Is Seidl's plan optimal for four electrons with a softened Coulomb repulsion?

On a continuous line, the unit cells from x = 0 to 8 have constant densities ρ = A 0.9, B 0.9, C 0.8, D 0.5, E 0.4, F 0.2, G 0.2, H 0.1. Pairs at distance d repel with w = 1/√(d² + 6.25). V is the least mean repulsion of any plan, a joint distribution of the 4 positions with density ρ.

Bounds on V are rounded outwards (lower ones down, upper ones up), and percentages come from the printed numbers. Numbers after “at least” are rounded down, and those after “within” up, as is the constant κ.

With ∫xρ = 10.5 and ∫x²ρ ≈ 41.93, the mean d² of a pair is at most (2/3)(41.93 − 110.25/4) ≈ 9.58, which would need a fixed centre of mass. As w is falling and convex in d², V ≥ 1.508.

The running totals of ρ are 0.9, 1.8, 2.6, 3.1, 3.5, 3.7, 3.9, 4. Seidl's plan puts particles where they reach t, t + 1, t + 2 and t + 3, for t uniform in (0, 1), moving linearly through
t | positions | repulsion, at the unrounded positions
0 | 0, 1.11, 2.25, 3.8 | 1.859
0.1 | 0.11, 1.22, 2.38, 4 | 1.845
0.5 | 0.56, 1.67, 2.88, 5 | 1.760
0.6 | 0.67, 1.78, 3, 5.5 | 1.707
0.7 | 0.78, 1.89, 3.2, 6 | 1.654
0.8 | 0.89, 2, 3.4, 6.5 | 1.605
0.9 | 1, 2.13, 3.6, 7 | 1.560
1 | 1.11, 2.25, 3.8, 8 | 1.477
Integrating over t gives V ≤ 1.719908. The plan would be optimal if w were convex in d, but w is concave below d ≈ 1.77. The tangent at d = 3.19 stays under w down to 0, and using it on that stretch makes w convex and gives V ≥ 1.672192. The two differ because neighbours come within 1.12.

A plan on cell centres becomes a continuous one, with the same distances, when all particles slide together across their cells. This one gives V ≤ 1.729:
probability | cells | d | repulsion, rounded
0.4 | ABCE | 1, 2, 4, 1, 3, 2 | 0.3714 + 0.3123 + 0.2120 + 0.3714 + 0.2561 + 0.3123 = 1.8355
0.1 | ABDD | 1, 3, 3, 2, 2, 0 | 0.3714 + 0.2561 + 0.2561 + 0.3123 + 0.3123 + 0.4000 = 1.9082
0.2 | ABDG | 1, 3, 6, 2, 5, 3 | 0.3714 + 0.2561 + 0.1538 + 0.3123 + 0.1789 + 0.2561 = 1.5286
0.2 | ACCF | 2, 2, 5, 0, 3, 3 | 0.3123 + 0.3123 + 0.1789 + 0.4000 + 0.2561 + 0.2561 = 1.7157
0.1 | BBDH | 0, 2, 6, 2, 6, 4 | 0.4000 + 0.3123 + 0.1538 + 0.3123 + 0.1538 + 0.2120 = 1.5442

For a lower bound, take any plan and round each coordinate up or down at random, independently and without bias, to a mesh of spacing h. That adds a variance of h²/6 on average, so if w″ ≤ κ the repulsion rises by at most κh²/6 for each pair, or κh² in all. Here w″ peaks at d² = 9.375, and κ = 0.013 suffices. Whatever the plan, each cell's weight goes equally to its ends, giving node occupations m. So for any potential u on the nodes, the rounded plan costs at least the mesh bound, Σmu + min(repulsion − Σu), minimized over all their configurations. For h = 1, with an optimal u rounded:
x = 0, 1, 2, 3, 4, 5, 6, 7, 8: m = 0.45, 0.9, 0.85, 0.65, 0.45, 0.3, 0.2, 0.15, 0.05; u = 0.361, 0.495, 0.556, 0.527, 0.445, 0.299, 0.174, 0.077, 0
Rounded down, Σmu is 1.7594 and the minimum is −0.0567, with particles at 0, 2, 2 and 4.

Finer meshes, with upper bounds from sliding plans across cells of side h (the best of which stands for V in gap/V), give
h | nodes | mesh bound | κh², rounded up | V ≥ | V ≤ | gap/V | time
1 | 9 | 1.702 | 0.013 | 1.689 | 1.729 | 2.3% | 0.01 s
1/2 | 17 | 1.7114 | 0.0033 | 1.7081 | 1.7177 | 0.56% | 0.02 s
1/4 | 33 | 1.71394 | 0.00082 | 1.71312 | 1.71554 | 0.14% | 0.1 s
1/8 | 65 | 1.71456 | 0.00021 | 1.71435 | 1.71497 | 0.036% | 0.7 s
1/16 | 129 | 1.714720 | 0.000051 | 1.714669 | 1.714830 | 0.0094% | 7 s

In the finest mesh plan, particles can coincide, and the centre of mass has variance 0.15, against 0.31 in Seidl's. A particle's mean distance to its nearest neighbour, by its cell, is (uncertified)
cell | A | B | C | D | E | F | G | H
Seidl's plan | 1.11 | 1.11 | 1.17 | 1.43 | 1.88 | 2.48 | 3.10 | 3.80
mesh plan | 1.20 | 0.66 | 0.67 | 1.08 | 1.87 | 2.84 | 3.33 | 4.02

The best of these bounds are 1.714669 ≤ V ≤ 1.714830, so Seidl's plan is too high by at least 0.29%. Changing the range in w = 1/√(d² + s), and taking the better of the mesh h = 1/8 and the bounds from Seidl's plan:
s | V ≥ | V ≤ | Seidl's plan | which is
1 | 2.5621 | 2.5649 | 2.5649 | within 0.11%, but not proved optimal
2.25 | 2.2279 | 2.2295 | 2.2295 | within 0.072%, but not proved optimal
16 | 1.24795 | 1.24820 | 1.25431 | too high by at least 0.48%
56.25 | 0.74621 | 0.74628 | 0.74896 | too high by at least 0.35%